An exciton screened by a two-dimensional electron gas in a magnetic field

Static Thomas–Fermi screening with length r₀ = 30 gives v = 1/r − ∫₀^∞ e^(−t) dt/√(r² + 900t²). In excitonic units the relative motion in the continuum plane has H = −½∇² + V, with V = −v + 0.005r² for equal masses and zero pseudomomentum in a field B = 0.2. Enclose E, the lowest level with angular momentum m = 1.

Bounds are rounded outwards (lower ones down, upper ones up), and coefficients so as to raise the parabola. Gaps and percentages come from the printed numbers.

On radial functions, with measure r dr, H = −½(d²/dr² + (1/r)d/dr) + 0.5/r² + V. Near 0, v ≈ 1/r − (1/30) ln(33.69/r), and far out v ≈ 900/r³ − 7290000/r⁵. Since V ≥ −1/r, the Coulomb level with no nodes, n = 3/2, gives E ≥ −1²/(2·1.5²) = −2/9. V is concave in r², so it lies below the parabola −0.3718 + 0.01878r² that touches at r = 3.2. Its frequency is ω = √0.03756, so E ≤ −0.3718 + 2ω ≤ 0.0159.

The positive function ψ = r (r + 150)^(525) exp(−(25/6)r) has
  Hψ/ψ = V − 625/72 + 1/r + 2192.75/(r + 150) − 137550/(r + 150)².
Interval arithmetic shows that this exceeds −0.098 everywhere, so by Barta's theorem E does too.
Some values, each from the unrounded v:
r | r·v | V | parabola | Hψ/ψ
0.08 | 0.984 | −12.3 | −0.372 | 0.0247
0.3 | 0.953 | −3.18 | −0.370 | −0.0222
0.7 | 0.909 | −1.30 | −0.363 | −0.0545
1 | 0.882 | −0.877 | −0.353 | −0.0684
2 | 0.808 | −0.384 | −0.297 | −0.0919
3 | 0.749 | −0.205 | −0.203 | −0.0961
4 | 0.700 | −0.0950 | −0.0713 | −0.0868
7 | 0.587 | 0.161 | 0.548 | 0.00960
10 | 0.506 | 0.449 | 1.51 | 0.201

Temple's E ≥ ⟨H⟩ − variance/(ρ − ⟨H⟩) needs a floor ρ under all but one level of m = 1. Counting nodes in a staircase below V gives ρ = 0.188. The trial φ = r (1 + (29/150)r)exp(−0.86r) has Hφ = r (−553/3750 − (53621/750000)r)exp(−0.86r) + (V + 1/r)φ, so ⟨H⟩ ≈ 0.2665 − 0.3956 + 0.0452 = −0.0839, the first term being kinetic, with variance 5.93e-4. Subtracting 5.93e-4/0.272 gives E ≥ −0.0861.

Lehmann's and Ritz's bounds from r (1 + (α − 2/3)r)exp(−αr), with a geometric sequence of α chosen afresh in each row. The moments (uncertified) are Ritz's, and the variance is that of the mixture with the highest Temple bound. Gaps are relative to the last ⟨v⟩.
functions | first α | ratio | ⟨r⟩ | ⟨v⟩ | variance | lower | upper | gap/⟨v⟩ | seconds, given the α
1 | 0.86 | – | 2.71 | 0.396 | 5.9e-4 | −0.0861 | −0.0838 | 0.0058 | 0.01
2 | 1 | 1.2 | 2.65 | 0.397 | 1.1e-4 | −0.08524 | −0.08484 | 0.0010 | 0.01
3 | 0.75 | 1.2 | 2.63 | 0.398 | 4.4e-5 | −0.085092 | −0.085030 | 1.6e-4 | 0.02
5 | 0.9 | 1.2 | 2.63 | 0.398 | 3.9e-6 | −0.0850597 | −0.0850521 | 1.9e-5 | 0.02
8 | 0.6 | 1.2 | 2.63 | 0.398 | 2.2e-7 | −0.08505399 | −0.08505325 | 1.9e-6 | 0.04
12 | 0.5 | 1.2 | 2.63 | 0.398 | 4.1e-9 | −0.085053328 | −0.085053313 | 3.8e-8 | 0.04

So −0.085053328 ≤ E ≤ −0.085053313. Half of the variance comes from r < 6.0 with one function, and from r < 13 with 12. Relative to ⟨v⟩, the earlier lower bounds fall short of the best upper one by 34% (Coulomb) and 3.3% (Barta).

Some low levels:
m, level | parabola | lower | upper
0, 1 | −0.376 | −1.84835 | −1.84834
1, 1 | 0.0159 | −0.08506 | −0.08505
0, 2 | 0.1717 | −0.07582 | −0.07581
2, 1 | 0.1717 | 0.13761 | 0.13763
1, 2 | 0.2979 | 0.19529 | 0.19530
0, 3 | 0.4139 | 0.21740 | 0.21741
So 2p lies at least 0.00923 below 2s.